The curvature of the energy in N for hard-core bosons on a hexagon

The bonds ⟨ij⟩ are 1–2, 1–6, 2–3, 3–4, 4–5, 5–6. N bosons, at most one to a site, have H = Σ [V nᵢnⱼ − t(bᵢ†bⱼ + bⱼ†bᵢ)]. With E(N) the lowest eigenvalue, is G = E(N + 1) + E(N − 1) − 2E(N) positive?
  (a) N = 4; t = 1; V = 6
  (b) N = 4; t = 1; V = −4
  (c) N = 4; t = 1; V = −1

Bounds are rounded outwards (lower ones down, upper ones up). Percentages come from the rounded numbers as printed.

(a) Take N = 3. No off-diagonal element is positive, so by Perron–Frobenius some ground state is nonnegative and has every symmetry. Up to the site permutations (1 2 3 4 5 6) and (1 3)(4 6), the amplitudes (with their weights) are ψ₁ on 111000 (6), ψ₂ on 110100 (12), ψ₃ on 101010 (2). The weight w counts the configurations that share an amplitude. H is symmetric for the squared norm Σ wψ², and ⟨H⟩ = Σ wψ(Hψ)/Σ wψ². On the amplitudes, H acts as
  (Hψ)₁ = 12ψ₁ − 2ψ₂
  (Hψ)₂ = −ψ₁ + 4ψ₂ − ψ₃
  (Hψ)₃ = −6ψ₂
For any positive ψ, the lowest level is a weighted average of the entry-by-entry ratios Hψ/ψ, as the overlap of ψ with that nonnegative ground state shows. So the least ratio is a lower bound (Barta), while ⟨H⟩ is an upper bound. ψ = (1, 5, 25) gives Hψ = (2, −6, −30), with ratios 2, −1.2, −1.2. The least gives E(3) ≥ −6/5 = −1.2, and ⟨H⟩ = (12 − 360 − 1500)/(6 + 300 + 1250) = −462/389 ≤ −1.1876.

Take N = 4. The amplitudes (with their weights) are ψ₁ on 111100 (6), ψ₂ on 111010 (6), ψ₃ on 110110 (3). Now
  (Hψ)₁ = 18ψ₁ − 2ψ₂
  (Hψ)₂ = −2ψ₁ + 12ψ₂ − 2ψ₃
  (Hψ)₃ = −4ψ₂ + 12ψ₃
ψ = (3, 13, 17) gives Hψ = (28, 116, 152), with ratios of about 9.33, 8.92, 8.94. The least gives E(4) ≥ 116/13 ≥ 8.9230, and ⟨H⟩ = (504 + 9048 + 7752)/(54 + 1014 + 867) = 5768/645 ≤ 8.9427.

Take N = 5. The amplitudes (with their weights) are ψ₁ on 111110 (6). Now
  (Hψ)₁ = 22ψ₁
So E(5) = 22.

Hence G ≥ 22 − 1.2 − 2·8.9427 = 2.9146 and G ≤ 22 − 1.1876 − 2·8.923 = 2.9664, a range of 1.8% of the uncertified numerical value 2.925. So G > 0, and at any chemical potential μ strictly between 10.1427 and 13.0573, E − μN is lower at N = 4 than at 3 or 5.

(b) Take N = 3. Up to the site permutations (1 2 3 4 5 6) and (1 3)(4 6), the amplitudes (with their weights) are ψ₁ on 111000 (6), ψ₂ on 110100 (12), ψ₃ on 101010 (2). Now
  (Hψ)₁ = −8ψ₁ − 2ψ₂
  (Hψ)₂ = −ψ₁ − 6ψ₂ − ψ₃
  (Hψ)₃ = −6ψ₂
ψ = (22, 10, 7) gives Hψ = (−196, −89, −60), with ratios of about −8.91, −8.9, −8.57. The least gives E(3) ≥ −98/11 ≥ −8.9091, and ⟨H⟩ = (−25872 − 10680 − 840)/(2904 + 1200 + 98) ≤ −8.8986.

Take N = 4. The amplitudes (with their weights) are ψ₁ on 111100 (6), ψ₂ on 111010 (6), ψ₃ on 110110 (3). Now
  (Hψ)₁ = −12ψ₁ − 2ψ₂
  (Hψ)₂ = −2ψ₁ − 8ψ₂ − 2ψ₃
  (Hψ)₃ = −4ψ₂ − 8ψ₃
ψ = (16, 9, 7) gives Hψ = (−210, −118, −92), with ratios of about −13.125, −13.11, −13.14. The least gives E(4) ≥ −92/7 ≥ −13.1429, and ⟨H⟩ = (−20160 − 6372 − 1932)/(1536 + 486 + 147) = −9488/723 ≤ −13.1230.

Take N = 5. The amplitudes (with their weights) are ψ₁ on 111110 (6). Now
  (Hψ)₁ = −18ψ₁
So E(5) = −18.

Hence G ≥ −18 − 8.9091 − 2·(−13.123) = −0.6631 and G ≤ −18 − 8.8986 − 2·(−13.1429) = −0.6128, a range of 7.7% of the numerical value −0.653. So G < 0, and N = 4 minimizes E − μN at no chemical potential μ.

(c) Take N = 3. Up to the site permutations (1 2 3 4 5 6) and (1 3)(4 6), the amplitudes (with their weights) are ψ₁ on 111000 (6), ψ₂ on 110100 (12), ψ₃ on 101010 (2). Now
  (Hψ)₁ = −2ψ₁ − 2ψ₂
  (Hψ)₂ = −ψ₁ − 3ψ₂ − ψ₃
  (Hψ)₃ = −6ψ₂
ψ = (9, 13, 16) gives Hψ = (−44, −64, −78), with ratios of about −4.89, −4.92, −4.875. The least gives E(3) ≥ −64/13 ≥ −4.9231, and ⟨H⟩ = (−2376 − 9984 − 2496)/(486 + 2028 + 512) = −7428/1513 ≤ −4.9094.

Take N = 4. The amplitudes (with their weights) are ψ₁ on 111100 (6), ψ₂ on 111010 (6), ψ₃ on 110110 (3). Now
  (Hψ)₁ = −3ψ₁ − 2ψ₂
  (Hψ)₂ = −2ψ₁ − 2ψ₂ − 2ψ₃
  (Hψ)₃ = −4ψ₂ − 2ψ₃
ψ = (24, 32, 35) gives Hψ = (−136, −182, −198), with ratios of about −5.67, −5.69, −5.66. The least gives E(4) ≥ −91/16 = −5.6875, and ⟨H⟩ = (−19584 − 34944 − 20790)/(3456 + 6144 + 3675) ≤ −5.6736.

Take N = 5. The amplitudes (with their weights) are ψ₁ on 111110 (6). Now
  (Hψ)₁ = −6ψ₁
So E(5) = −6.

Hence G ≥ −6 − 4.9231 − 2·(−5.6736) = 0.4241 and G ≤ −6 − 4.9094 − 2·(−5.6875) = 0.4656, a range of 9.5% of the numerical value 0.438. So G > 0, and at any chemical potential μ strictly between −0.7505 and −0.3264, E − μN is lower at N = 4 than at 3 or 5.